Two bosons in a harmonic trap with a barrier, in one dimension

Two bosons (ħ = m = 1) move in the continuum on the whole line, in the potential v(x) = 0.25x² + 2 exp(−x²). They have the Rydberg-dressed repulsion w(r) = 0.5/[1 + r⁶]. E is the lowest level, and E′ the second level.

Bounds, including those on orbital energies, are rounded outwards (lower ones down, upper ones up). Tabulated gaps come from the printed numbers.

Cutting the line at ±6 with Neumann conditions can only lower E, and v ≥ 9.000 outside. With one or two particles out there, their repulsion dropped and the rest bounded as below, the energy is at least 1.318 + 9.000 = 10.318 or 2 × 9.000 = 18.000. So a lower bound for |x| < 6 holds on the whole line, up to 10.318.

Inside the cuts, orbitals 1 to 4 have energies of at least 1.3188, 1.4742, 2.3553, 2.8370. Dropping w gives E ≥ 2 × 1.3188 = 2.6376.

A preliminary trial state gives E ≤ 2.75. Bazley's inequality w ≥ P[P(w + c)⁻¹P]⁻¹P − c holds for any projection P and shift c > 0. If P keeps the orbital products with energy under the cutoff 2.75 + c, all others stay at or above 2.75, and a finite matrix gives the bound. For the orbitals (1,1) alone, ⟨w⟩ ≈ 0.186 would become 1/23.09 − 0.02 ≈ 0.023 at c = 0.02. The cutoff 2.77 keeps one state and gives 2.661. The best trial state's main configurations in the first eight orbitals have these uncertified weights.
orbitals | energy | in that matrix's lowest state | in the best trial state
(1,1) | 2 × 1.3188 = 2.6376 | 1.0000 | 0.8467
(2,2) | 2 × 1.4742 = 2.9484 | left out | 0.1503
(1,3) | 1.3188 + 2.3553 = 3.6741 | left out | 0.0019
(3,3) | 2 × 2.3553 = 4.7106 | left out | 0.0006
(2,4) | 1.4742 + 2.8370 = 4.3112 | left out | 0.0004
all others | – | under 0.0005 | 0.0001

Rayleigh–Ritz with walls at ±6 gives upper bounds, and gaps are relative to w's effect, 0.111.
c | cutoff | Neumann states | lower | upper | gap | time
0.02 | 2.77 | 1 | 2.66 | 2.83 | 153% | 40 ms
0.7 | 3.45 | 3 | 2.743 | 2.755 | 11% | 40 ms
2 | 4.75 | 8 | 2.7484 | 2.7496 | 1.1% | 40 ms
5 | 7.75 | 28 | 2.74888 | 2.74900 | 0.11% | 40 ms
10 | 12.75 | 79 | 2.748921 | 2.748961 | 0.036% | 50 ms
30 | 32.75 | 321 | 2.7489377 | 2.7489403 | 0.0023% | 0.15 s
So 2.7489377 ≤ E ≤ 2.7489403. Even without w, the enclosures of the orbital energies would leave a gap of 1.2×10⁻⁶. The trial state has ⟨w⟩ ≈ 0.0600 and largest natural occupations 1.697, 0.301, 0.001, under 0.001.

The same method encloses the other states.
state | bound without w (inside the cuts) | main orbitals and weight | lower | upper | minus E
second level | 2.7930 | (1,2), 99% | 3.1170338 | 3.1170401 | [0.3680935, 0.3681024]
third level | 2.9484 | (2,2), 84% | 3.1932222 | 3.1932285 | [0.4442819, 0.4442908]

Other repulsions give:
w | E | E′ − E
0.05/[1 + r⁶] | [2.65548, 2.65549] | [0.17179, 0.17181]
0.125/[1 + r⁶] | [2.67860, 2.67861] | [0.19921, 0.19923]
0.25/[1 + r⁶] | [2.70912, 2.70913] | [0.25105, 0.25107]
0.75/[1 + r⁶] | [2.77295, 2.77297] | [0.48851, 0.48855]